Rydberg blockade on a 16-site patch of the triangular lattice, at detuning Δ = 6

16 atoms sit on a triangular grid of spacing 1 (dots are empty):
 .   1   2   .
   3   4   5   6
 7   8   9  10
  11  12  13  14
 .  15  16   .
A radius of 1.3 blockades 33 pairs. No such pair may be doubly excited. In units of half the Rabi frequency, H = −Σ σˣᵢ − Δk on the allowed configurations, where k counts excited atoms and Δ = 6. Bound the lowest energy E₀.

Bounds, including those on Hψ/ψ, ⟨k⟩ and the cliques' levels, are rounded outwards (lower ones down, upper ones up). Widths come from the printed bounds.

Keeping the blockade only inside the cliques {1,2,4}, {3}, {5,9,10}, {6}, {7,8,11}, {12,15,16}, {13,14} enlarges the space, which can only lower the energy. Each clique is then a superatom whose drive grows as √size, with lowest level −(6 + √(36 + 4×3))/2 > −6.465, −(6 + √(36 + 4×2))/2 > −6.317 and −(6 + √(36 + 4×1))/2 > −6.163, so E₀ ≥ −4×6.465 − 6.317 − 2×6.163 = −44.503.

Off-diagonal elements are ≤ 0, so E₀ ≥ min Hψ/ψ for any ψ > 0 (Barta). The N(k) configurations with k excitations leave at most F(k) atoms free to be excited. Take ψ = 2.7ᵏ. Then Hψ/ψ (last column) is lowest for an excited set that leaves the most free:
k | N | such a set | its free atoms | F | −k/2.7 − 6k − 2.7F ≥
0 | 1 | {} | {1…16} | 16 | −43.2
1 | 16 | {6} | {1,2,3,4,7,8,9,11…16} | 13 | −41.48
2 | 87 | {6,14} | {1,2,3,4,7,8,9,11,12,15,16} | 11 | −42.45
3 | 199 | {2,6,14} | {3,7,8,9,11,12,15,16} | 8 | −40.72
4 | 193 | {2,3,6,14} | {9,11,12,15,16} | 5 | −38.99
5 | 76 | {2,3,6,9,14} | {11,15,16} | 3 | −39.96
6 | 13 | {2,3,6,9,11,14} | {16} | 1 | −40.93
7 | 1 | {2,3,6,9,11,14,16} | {} | 0 | −44.6
So this ψ gives E₀ ≥ −44.60. From above, ψ = 11.4ᵏ weights the rows by N×129.96ᵏ, mostly k = 6 (9.1%) and k = 7 (90.5%). The unrounded weights give ⟨k⟩ ≥ 6.901, so E₀ ≤ −(6 + 2/11.4)⟨k⟩ ≤ −42.61.

Now let ψ be any function of k. Barta gives E₀ ≥ −43.23 if every ratio r(k) = ψ(k+1)/ψ(k) has F(k)r(k) ≤ 43.23 − 6k − k/r(k−1). Rounding each down:
  r(0) = 43.23/16 → 2.701
  r(1) = (43.23 − 6 − 1/2.701)/13 → 2.835
  r(2) = (43.23 − 12 − 2/2.835)/11 → 2.774
  r(3) = (43.23 − 18 − 3/2.774)/8 → 3.018
  r(4) = (43.23 − 24 − 4/3.018)/5 → 3.58
  r(5) = (43.23 − 30 − 5/3.58)/3 → 3.944
  r(6) = (43.23 − 36 − 6/3.944)/1 → 5.708
and finally 43.23 − 42 − 7/5.708 ≈ 0.0037 ≥ 0. This is a tridiagonal eigenproblem with squared off-diagonals (k+1)F(k) = 16, 26, 33, 32, 25, 18, 7. Rayleigh's upper bound replaces F(k) by its mean (k+1)N(k+1)/N(k), giving 16, 2²×87/16 ≈ 21.8, 3²×199/87 ≈ 20.6, 4²×193/199 ≈ 15.5, 5²×76/193 ≈ 9.84, 6²×13/76 ≈ 6.16, 7²×1/13 ≈ 3.77.

Or each excited atom brings its own factor:
atoms | neighbours | factor | true occupation ≈
6, 14 | 6: {5,10} | 5.77 | 0.97
1, 15 | 1: {2,3,4} | 0.48 | <0.0001
2, 16 | 2: {1,4,5} | 5.76 | 0.97
7 | 7: {3,8,11} | 0.4 | <0.0001
3, 11 | 3: {1,4,7,8} | 5.76 | 0.97
5, 13 | 5: {2,4,6,9,10} | 0.33 | <0.0001
10 | 10: {5,6,9,13,14} | 0.16 | <0.0001
4, 12 | 4: {1,2,3,5,8,9} | 0.19 | <0.0001
8 | 8: {3,4,7,9,11,12} | 0.33 | <0.0001
9 | 9: {4,5,8,10,12,13} | 5.77 | 0.97
Of the 586 configurations, none is worse than the first of these three:
  {4,6,7,12,14} excited, none free: −30 − 2/0.19 − 2/5.77 − 1/0.4 ≥ −43.373
  {4,7,10,12} excited, none free: −24 − 2/0.19 − 1/0.4 − 1/0.16 ≥ −43.277
  {1,5,8,13,15} excited, none free: −30 − 2/0.48 − 3/0.33 ≥ −43.258
So E₀ ≥ −43.373, against −44.60 with one factor.

Barta's and Rayleigh's bounds, each optimized separately, with parameters counted after symmetry and widths relative to the 1.136269 that driving provably gains below −42:
  ψ(k), from the two tridiagonal eigenvalues (7 parameters): [−43.2270, −42.6171], 54%
  a factor per excited atom (10 parameters): [−43.2153, −43.1362], 7.0%
  × a function of k (16 parameters): [−43.1423, −43.1362], 0.54%
  × a factor per free atom (25 parameters, 0.2 s): [−43.136331, −43.136268], 0.0055%
  × pair factors at distance 2 in the blockade graph (46 parameters, 0.3 s): [−43.136299, −43.136269], 0.0026%
  eigenvector (all 586 configurations): [−43.136270, −43.136269]

Eigenvectors also give E₀ ≥ −41.4331 at Δ = 5.75 and −44.843 at 6.25. By concavity in Δ, the ground state's ⟨k⟩ lies between 4(43.136269 − 41.4331) = 6.812676 and 4(44.843 − 43.136269) = 6.826924. So a measurement finds the one maximum independent set with probability ≥ ⟨k⟩ − 6 ≥ 0.812676 (numerically 0.83).